Twelve strictly correlated electrons in a super-Gaussian cloud with a Gaussian core

In continuous three-dimensional space, twelve electrons have a density ρ that is the sum of a part ∝ exp(−r²), holding 0.5, and a part ∝ exp(−r³/125), holding 11.5. Pairs at distance d repel with w = 1/d. V is the least mean repulsion of any plan, a joint distribution of the 12 positions with density ρ.

Bounds on V are rounded outwards (lower ones down, upper ones up), and percentages come from the printed numbers unless stated otherwise.

A first bound uses only ∫r²ρ ≈ 0.5·1.5 + 11.5·22.6 ≈ 261. As Σ_{i<j} d² = 12Σ|r_i|² − |Σr_i|², the mean d² of the 66 pairs is at most (2/11)·261 ≈ 47.5, and since w is falling and convex in d², V is at least 66 times w at that d²: V ≥ 9.5.

Upper bounds. The mean number N(r) within r is 1, 2, … at r = 1.82, 2.60, 3.13, 3.57, 3.96, 4.33, 4.70, 5.09, 5.52, 6.02, 6.73. Cut ρ into 2400 thin shells of equal weight, deal them into 200 equally likely configurations, optimize each one's angles and rotate it at random. Placing electrons at N(r) = t, 1 + t, 2 + t, … for 0 < t < 1 gives V ≤ 11.2947, the zigzag t, 2 − t, 2 + t, 4 − t, 4 + t, … gives 11.2712, and annealing the deal gives 11.2678 (10 s).

Lower bounds. Suppose w ≥ g = u(r) + u(r′) + Σ_{l≤L} K_l(r, r′) P_l(cos θ) at all radii and mutual angles θ, where each kernel K_l is positive semidefinite. Summed over all pairs and self-pairs, its term is a sum of squared multipole moments, which average at least those of ρ (zero for l > 0). So V ≥ 11∫ρu + ½∬ρρK₀ − ½Σ∫ρK_l(r, r). A semidefinite program finds g in 20 radial splines, and interval arithmetic checks it everywhere, lowering it slightly where needed. Gaps to the best plan are relative to its repulsion:
L | unknowns | V ≥ | gap | time | g at r = r′ = 4.3
0 | 210 | 8.3076 | 26% | 5 s | 0.116
1 | 420 | 10.6858 | 5.2% | 8 s | 0.164 + 0.071 cos θ
2 | 630 | 11.1119 | 1.4% | 7 s | 0.178 + 0.092 cos θ + 0.030 P₂
3 | 840 | 11.2493 | 0.16% | 9 s | 0.188 + 0.110 cos θ + 0.050 P₂ + 0.016 P₃
4 | 1050 | 11.2549 | 0.11% | 11 s | 0.191 + 0.115 cos θ + 0.057 P₂ + 0.021 P₃ + 0.004 P₄
6 | 1470 | 11.2550 | 0.11% | 23 s | 0.191 + 0.115 cos θ + 0.057 P₂ + 0.021 P₃ + 0.004 P₄
Terms of g under 0.0005 in size are left out.

So 11.2550 ≤ V ≤ 11.2678. What follows is uncertified. In the best plan, multipole fluctuations account for 4% of the unrounded gap (l = 1), 5% (l = 2), 11% (l = 3) and 8% (l = 4). The rest is any other l, w − g on the plan's pairs, and discretization.

The bound's derivative approximates the Kantorovich potential v = δV/δρ; a trap −v would balance the repulsion. The last three columns are averages over the best plan, for an electron at r and for the count within r:
r | N(r) | ρ | v − v(8) | r² × outward force | distance to nearest neighbour | count's variance
0.83 | 0.20 | 0.067 | 1.49 | 0.08 | 3.3 | 0.16
1.4 | 0.61 | 0.034 | 1.41 | 0.34 | 3.4 | 0.24
2.5 | 1.85 | 0.020 | 1.18 | 1.53 | 3.3 | 0.20
3.1 | 2.94 | 0.017 | 1.03 | 2.51 | 3.5 | 0.68
3.6 | 4.08 | 0.015 | 0.896 | 3.37 | 3.6 | 0.14
4.1 | 5.37 | 0.013 | 0.768 | 4.27 | 4.1 | 0.59
4.6 | 6.72 | 0.010 | 0.644 | 5.11 | 4.2 | 0.59
5 | 7.77 | 0.0081 | 0.550 | 5.71 | 4.4 | 0.70
5.5 | 8.96 | 0.0058 | 0.439 | 6.49 | 4.8 | 0.77
6.1 | 10.13 | 0.0036 | 0.315 | 7.26 | 4.9 | 0.19
7.2 | 11.42 | 0.0011 | 0.120 | 8.32 | 5.5 | 0.32
8 | 11.81 | 0.00037 | 0 | 8.90 | 6.2 | 0.16

How closely the rounded series for g follow w at r = r′ = 4.3:
θ | w | L = 1 | L = 2 | L = 4 | L = 6
15° | 0.891 | 0.233 | 0.294 | 0.373 | 0.373
30° | 0.449 | 0.225 | 0.276 | 0.333 | 0.333
45° | 0.304 | 0.214 | 0.251 | 0.281 | 0.281
60° | 0.233 | 0.200 | 0.220 | 0.231 | 0.231
75° | 0.191 | 0.182 | 0.190 | 0.191 | 0.191
90° | 0.164 | 0.164 | 0.163 | 0.164 | 0.164
105° | 0.147 | 0.146 | 0.142 | 0.146 | 0.146
120° | 0.134 | 0.129 | 0.128 | 0.134 | 0.134
150° | 0.120 | 0.103 | 0.117 | 0.120 | 0.120
180° | 0.116 | 0.093 | 0.116 | 0.116 | 0.116

Each program's dual is a relaxed pair distribution. In any plan 12 + 2⟨Σ_{i<j} P_l(cos θ)⟩ is a mean square, but these distributions need to keep it nonnegative only for l ≤ L:
l | L = 1 | L = 2 | L = 4 | L = 6 | plan
1 | 0.4 | 0.1 | 0.04 | 0.04 | 0.05
2 | −50 | 1.7 | 1.4 | 1.4 | 1.9
3 | 28 | −39 | 2.0 | 2.1 | 1.0
4 | 53 | 60 | 1.2 | 1.0 | 2.5
5 | −6 | 0.9 | 26 | 27 | 27
6 | −16 | 35 | 22 | 23 | 16

Some of the plan's configurations, as radii and angles from the outermost, with their repulsion before rounding:
8.6 at 0°, 6.7 at 87°, 5.4 at 179°, 4.6 at 112°, 4.6 at 112°, 4.3 at 64°, 4.3 at 64°, 3.6 at 51°, 3.4 at 118°, 3.4 at 118°, 2.6 at 39°, 0.64 at 131°: repulsion 11.2
7.4 at 0°, 7.0 at 86°, 5.4 at 166°, 5.3 at 103°, 4.6 at 119°, 4.6 at 72°, 3.9 at 59°, 3.8 at 107°, 3.3 at 53°, 3.1 at 127°, 2.4 at 42°, 1.0 at 134°: repulsion 11.3
7.3 at 0°, 6.4 at 83°, 5.6 at 167°, 5.5 at 105°, 4.9 at 72°, 4.6 at 121°, 4.0 at 59°, 3.8 at 105°, 3.2 at 56°, 2.9 at 125°, 2.2 at 37°, 1.3 at 133°: repulsion 11.3
7.0 at 0°, 6.0 at 121°, 5.5 at 74°, 5.3 at 145°, 5.2 at 75°, 5.1 at 138°, 4.1 at 59°, 3.8 at 76°, 3.5 at 85°, 2.7 at 118°, 1.9 at 19°, 1.5 at 138°: repulsion 11.3
6.2 at 0°, 6.2 at 79°, 6.1 at 99°, 6.1 at 162°, 4.9 at 73°, 4.9 at 124°, 3.9 at 61°, 3.9 at 102°, 3.0 at 61°, 3.0 at 129°, 1.8 at 39°, 1.7 at 136°: repulsion 11.3